Quantum bond vibrations in the dianion of [14]annulene, C₁₄H₁₄²⁻

In a Su–Schrieffer–Heeger model without Coulomb terms, 16 π electrons in all, each of spin ½, move on 14 carbon atoms, bonded along 1–2–3–4–5–6–7–8–9–10–11–12–13–14–1. The one-electron matrix h has −t on each of the 14 bonds, and each t is the coordinate of its own untruncated oscillator, with the potential (t − 1)²/κ and the quantum ω. In units of an unstrained bond's hopping, κ = 0.5 and ω = 0.05. Enclose the ground energy E, counted from the free oscillators' zero-point energy.

Bounds are rounded outwards (lower ones down, upper ones up), and both terms of a bond's energy are rounded so as to lower it. The tables' gaps come from the printed numbers.

At t = 1, det(x + h) = (x − 2)(x + 2)(x³ + x² − 2x − 1)²(x³ − x² − 2x + 1)². The occupied Hückel levels are −2.000, −1.802, −1.802, −1.247, −1.247, −0.445, −0.445, 0.445, which give −17.086. A Lewis structure that doubles 1–14, 2–3, 4–5, 6–7, 8–9, 10–11, at t = 1.5, gives E ≤ −6·2.5 = −15.

At any geometry the electrons' energy is at least −tr|X| + 2μ, with X = h − μ, and tr|X| ≤ tr(A + XA⁻¹X)/2 for every matrix A > 0. That is quadratic in the t's, so H lies above a set of softened harmonic oscillators. For μ = 0 and a diagonal A, each atom adds −A/2. A bond gains −ct², with c the mean of 1/A on its two atoms, and its ground energy is −c/(1 − κc) + (ω/2)(√(1 − κc) − 1).
A = 1.9, as in McClelland's bound, gives E ≥ −14·0.95 − 14(0.7143 + 0.0036) = −23.3506.

From above, relaxing the bonds to t = 1 + κp, with p the bond order, moves the levels to −2.61, −2.35, −2.35, −1.63, −1.63, −0.67, −0.49, 0.49, at an elastic cost of 2.717. From the unrounded levels, that determinant gives E ≤ −19.783, and mixing in states with one phonon and one electron–hole pair gives E ≤ −19.811 (30 ms). The unrounded levels' HOMO–LUMO gap goes from 0 to 0.182. The tables give upper minus lower bound relative to the upper bound's gain over Hückel, here 2.725. The choice A = |X|, with μ at the Fermi level, makes the inequality exact at one geometry. At the relaxed one its diagonal is 1.68, 1.68, 1.72, 1.65, 1.73, 1.65, 1.72, 1.68, 1.68, 1.72, 1.65, 1.73, 1.65, 1.72. The first row is worked above, and the last bound is a separate certificate with a full matrix A.
A | E ≥ | gap
a number | −23.3506 | 130%
|X| with every t ≈ 1.30 | no bound: A is singular | undefined
|X| at the relaxed geometry | no bound: the oscillators are unstable | undefined
optimized (50 ms) | −20.036 | 8.3%

The optimized A leaves frequencies of 0.18, 0.26, 0.26, 0.40, 0.40, 0.55, 0.55, 0.67, 0.67, 0.77, 0.77, 0.83, 0.83, 0.85 times ω. Against the determinant it loses 0.253, 40% of that in the potential's minimum and 60% in zero-point energy, while the phonon admixture gains 0.028. Uncertified:
bonds | relaxed t | mean t in the lower bound
1–2, 8–9 | 1.21 | 1.30
1–14, 2–3, 7–8, 9–10 | 1.39 | 1.30
3–4, 6–7, 10–11, 13–14 | 1.25 | 1.30
4–5, 11–12 | 1.33 | 1.30
5–6, 12–13 | 1.32 | 1.30

one change | range of relaxed t | E ≥, relaxed A | E ≥, optimized A | E ≤ | gap
ω = 0.03 | as above | unstable | −19.974 | −19.800 | 6.4%
ω = 0.3 | as above | unstable | −20.607 | −19.909 | 25%
ω = 0.5 | as above | unstable | −20.962 | −19.967 | 35%
ω = 1 | as above | unstable | −21.729 | −20.076 | 55%
κ = 0.1 | 1.05 to 1.07 | unstable | −17.727 | −17.631 | 18%
κ = 0.2 | 1.09 to 1.15 | unstable | −18.311 | −18.175 | 12%
κ = 0.3 | 1.13 to 1.23 | unstable | −18.887 | −18.720 | 10%
κ = 1.2 | 1.44 to 1.97 | unstable | −24.145 | −23.664 | 7.3%
κ = 1.5 | 1.52 to 2.24 | unstable | −25.965 | −25.332 | 7.7%